Eight spin-½ bosons on Haldane's sphere at 2l = 6 with V₀ and V₁ repulsion, total spin 2

N = 8 spin-½ bosons share the 7 orbitals of one Landau level on a sphere, a finite shell with l = 3. That is the value 2l = N − 2 of the Moore–Read ν = 1 state. With n_m the number of pairs of angular momentum 2l − m (spin triplets for even m, singlets otherwise), and Haldane's pseudopotentials V_m as coefficients,
H = n₀ + 0.1 n₁.
Bound the lowest energy E with total spin S = 2.

Bounds are rounded outwards (lower ones down, upper ones up), and the certificate's constant down. Gaps come from the printed numbers.

The 7 numbers n_m ≥ 0 sum to 28, of which S(S + 1)/2 + 3N(N − 2)/8 = 21 are triplets. Spread evenly over the pair states they give 10.12, the mean energy of all 13,860 states with S = S_z = 2. The best S = 2 vector in 1,450 occupation states (80 ms) gives E ≤ 4.24. Gaps to the upper bound are given as shares of the 5.88 gained below that mean.

Minimizing ⟨H⟩ over mean n_m, under conditions that every state obeys, bounds E from below. The rank-k density multipole has the square G_k = 8 + 2 Σ R_k(m) n_m ≥ 0, where the 6j symbol in R_k(m) = 7(−1)^m{3 3 6−m; 3 3 k} makes it a polynomial in x = (6 − m)(7 − m)/24 − 1: R₁ = x, R₂ = (24 x² + x − 8)/15. The spin density gives G′_k = 24 + 2 (Σ_triplet − 3 Σ_singlet) R_k n_m ≥ 0.
With G₁ alone, the minimum 0.40 has n₁ = 4, n₂ = 21 and n₃ = 3, where R₁ ≈ 0.250, −0.167, −0.500 and G₁ = 0.
With G₁ and G₂ alone, the minimum 2.79 has n₀ = 23/11, n₁ = 7, n₂ = 153/11 and n₆ = 5, where R₂ ≈ 0.417, −0.417, −0.500, 1.000 and G₁ = G₂ = 0.
With G₁, …, G₃ alone, the minimum 3.02 has n₀ ≈ 2.33, n₁ = 7, n₂ = 972/77, n₄ = 55/21 and n₆ = 24/7, where R₃ ≈ 0.167, −0.500, 0.167, 0.167, −1.000 and G₁ = G₂ = G₃ = 0.
Each row gives the bound, and the multipole that its minimum violates most (relative to its constant term), both from unrounded n_m.
conditions | E ≥ | gap | worst multipole | time
G_k, k ≤ 1 | 0.40 | 65% | G₂ = −17 | <1 ms
G_k, k ≤ 2 | 2.79 | 25% | G₃ = −3.7 | <1 ms
G_k, k ≤ 3 | 3.02 | 21% | all ≥ 0 | <1 ms
all G_k, G′_k | 3.02 | 21% | all ≥ 0 | 2 ms

A rounded certificate for the full linear program subtracts
0.318 G₁ + 0.227 G₂ + 0.065 G₃ + 0.116 (triplets − 21)
from H, leaving the constant −2.4440 and pair energies ≥ 0.1951. So E ≥ 28·0.1951 − 2.4440 ≥ 3.01. The best trial state's excess of 1.23 over that sits, by unrounded values, in G₃ (43%), G₂ (39%), n₃ (10%) and n₅ (7%), with the other 1% in smaller terms. The unrounded certificate, which isn't printed, proves the stronger 3.02.

In all, 3.02 ≤ E ≤ 4.24, with the lower bound from the unrounded certificate.

The mean n_m at each optimum, and the structure factor from all the unrounded n_m (uncertified):
m | x | spread evenly | linear program | best trial
0 | 0.75 | 9.75 | 2.33 | 3.70
1 | 0.25 | 3.67 | 7.00 | 5.31
2 | −0.17 | 6.75 | 12.62 | 10.71
3 | −0.50 | 2.33 | 0 | 0.89
4 | −0.75 | 3.75 | 2.62 | 5.82
5 | −0.92 | 1.00 | 0 | 0.80
6 | −1.00 | 0.75 | 3.43 | 0.77
G_k/8 for k = 1, …, 6, linear program: 0, 0, 0, 2.65, 1.11, 2.26.
Best trial: 0.00, 0.26, 1.00, 1.47, 1.96, 1.72.

The same conditions, spin by spin:
S | E ≥ | E ≤
0 | 2.72 | 4.23
1 | 2.82 | 4.31
2 | 3.02 | 4.24
3 | 3.46 | 4.99
4 | 4.36 | 5.17
The ground state must have S ≤ 3. A Zeeman term −B S_z forces S = 4 when B > 1.71, and can't when 0 ≤ B < 0.06.